Bottom of the lowest band, from local energies, in a tetragonal lattice with space group P4/n

A particle in the infinite continuum has H = −∇² + V, where

V = −12 C₁ − 8 C₂
C₁ = sin x sin y cos z
C₂ = sin(2x + y) sin z + sin(x − 2y) sin z

The coordinates are the phases bᵢ·r of the cell's reciprocal basis, so ∇² = ∂x² + ∂y² + 1.5∂z², with energies in units of ħ²b₁²/2m. Reciprocal vectors G = (h, j, l) have integer entries, and |G|² = h² + j² + 1.5l². Bound the least energy E₀, which is measured from V's mean.

Bounds are rounded outwards (lower ones down, upper ones up). Percentages come from the printed numbers.

Term by term V ≥ −(12×1 + 8×2) = −28, and subdividing the cell proves V ≥ v = −20.1. To improve on E₀ ≥ −20.1, write H = (∇ + ∇S)†·(∇ + ∇S) + ε, with S real and periodic. Here ε = V + ∇²S − |∇S|² is the local energy of exp(−S). The first term is nonnegative and annihilates exp(−S), so min ε ≤ E₀ ≤ max ε (Barta).

Build S from C₁ and C₂. Each symmetrized wave C below has −∇²C = tC, so its coefficient in ∇Cᵢ·∇Cⱼ is that in CᵢCⱼ times (tᵢ + tⱼ − t)/2.

wave | t | size at most
C₁ | 3.5 | 1
C₂ | 6.5 | 2
C₃ = cos 2x + cos 2y | 4 | 2
C₄ = cos 2z | 6 | 1
C₅ = sin x sin 2z + sin y sin 2z | 7 | 2
C₆ = cos 2x cos 2y | 8 | 1
C₇ = cos(3x − y) − cos(x + 3y) | 10 | 2
C₈ = cos 2x cos 2z + cos 2y cos 2z | 10 | 2
C₉ = sin(2x − y) sin 2z − sin(x + 2y) sin 2z | 11 | 2
C₁₀ = cos 2x cos 2y cos 2z | 14 | 1
C₁₁ = sin 3x sin 2z + sin 3y sin 2z | 15 | 2
C₁₂ = cos(3x − y) cos 2z − cos(x + 3y) cos 2z | 16 | 2
C₁₃ = sin(3x + 2y) sin 2z − sin(2x − 3y) sin 2z | 19 | 2
C₁₄ = cos(4x + 2y) + cos(2x − 4y) | 20 | 2
C₁₅ = cos(4x + 2y) cos 2z + cos(2x − 4y) cos 2z | 26 | 2

C₁² = 1/8 − (1/8) C₃ + (1/8) C₄ + (1/8) C₆ − (1/8) C₈ + (1/8) C₁₀, so |∇C₁|² = 7/16 − (3/16) C₃ + (1/16) C₄ − (1/16) C₆ + (3/16) C₈ − (7/16) C₁₀
C₁C₂ = −(1/8) C₅ − (1/8) C₉ + (1/8) C₁₁ − (1/8) C₁₃, so ∇C₁·∇C₂ = −(3/16) C₅ + (1/16) C₉ − (5/16) C₁₁ + (9/16) C₁₃
C₂² = 1/2 − (1/2) C₄ − (1/2) C₇ + (1/2) C₁₂ − (1/4) C₁₄ + (1/4) C₁₅, so |∇C₂|² = 13/4 − (7/4) C₄ − (3/4) C₇ − (3/4) C₁₂ + (7/8) C₁₄ − (13/8) C₁₅

For S = s₁C₁ + s₂C₂, ε has mean −0.4375 s₁² − 3.25 s₂², and its terms include C₁ times −12 − 3.5 s₁ and C₂ times −8 − 6.5 s₂.

The coefficients −24/7 and −16/13 would make ∇²S cancel V. Tuned for a term-by-term estimate, S = −0.51 C₁ − 0.41 C₂ gives
ε = −0.66011875 − 10.215 C₁ − 5.335 C₂ + 0.04876875 C₃ + 0.27791875 C₄ + 0.0784125 C₅ + 0.01625625 C₆ + 0.126075 C₇ − 0.04876875 C₈ − 0.0261375 C₉ + 0.11379375 C₁₀ + 0.1306875 C₁₁ + 0.126075 C₁₂ − 0.2352375 C₁₃ − 0.1470875 C₁₄ + 0.2731625 C₁₅.
The waves add up to at most 23.774 in size, so E₀ ≥ −24.44, which is no better than v.

Tuned for the true minimum, S = −1.3 C₁ − 0.7 C₂ gives
ε = −2.331875 − 7.45 C₁ − 3.45 C₂ + 0.316875 C₃ + 0.751875 C₄ + 0.34125 C₅ + 0.105625 C₆ + 0.3675 C₇ − 0.316875 C₈ − 0.11375 C₉ + 0.739375 C₁₀ + 0.56875 C₁₁ + 0.3675 C₁₂ − 1.02375 C₁₃ − 0.42875 C₁₄ + 0.79625 C₁₅.
At (π/2, π/2, 0), ε ≈ −10.39, and subdivision proves −10.67 ≤ ε ≤ 10.2 everywhere.

Since min ε is concave in S, it can be maximized numerically, and then proved by subdivision. The listed waves join S in order of their terms' sizes in the last ε above. The shortfall is measured from the upper end of −8.566 ≤ E₀ ≤ −8.565, which Ritz's method and a Schur complement give in 484 fully symmetric functions (the ground state is positive, so it has that symmetry).

waves in S | rounded coefficients of C₁, C₂ | E₀ ≥ | relative shortfall | time
C₁ and C₂ | −1.3, −0.70 | −10.66 | 24% | 0.1 s
+ C₁₃, C₁₅ | −1.5, −0.94 | −9.74 | 14% | 1.4 s
+ C₄, C₁₁, C₁₄ | −1.9, −0.93 | −9.32 | 8.8% | 0.5 s
+ C₃, C₅, C₆, C₇, C₈, C₉, C₁₀, C₁₂ | −1.7, −0.91 | −9.17 | 7.1% | 0.7 s
+ 15 more from the previous row's ε | −2.0, −0.83 | −8.78 | 2.5% | 1.3 s

Add one wave to C₁ and C₂ and optimize again, for six of the 13 others. C₄ with a rounded coefficient of 0.10 gives E₀ ≥ −10.30 (removing 17% of the shortfall), C₁₃ with −0.033 gives −10.45 (10%), C₁₄ with −0.013 gives −10.44 (11%) and C₁₅ with 0.023 gives −10.44 (11%). C₁₀ and C₁₁ each remove little or nothing.

Second-order perturbation theory gives −12²×(1/8)/3.5 − 8²×(1/2)/6.5 ≈ −10.07, which is provably too low, by about 18% of |E₀|.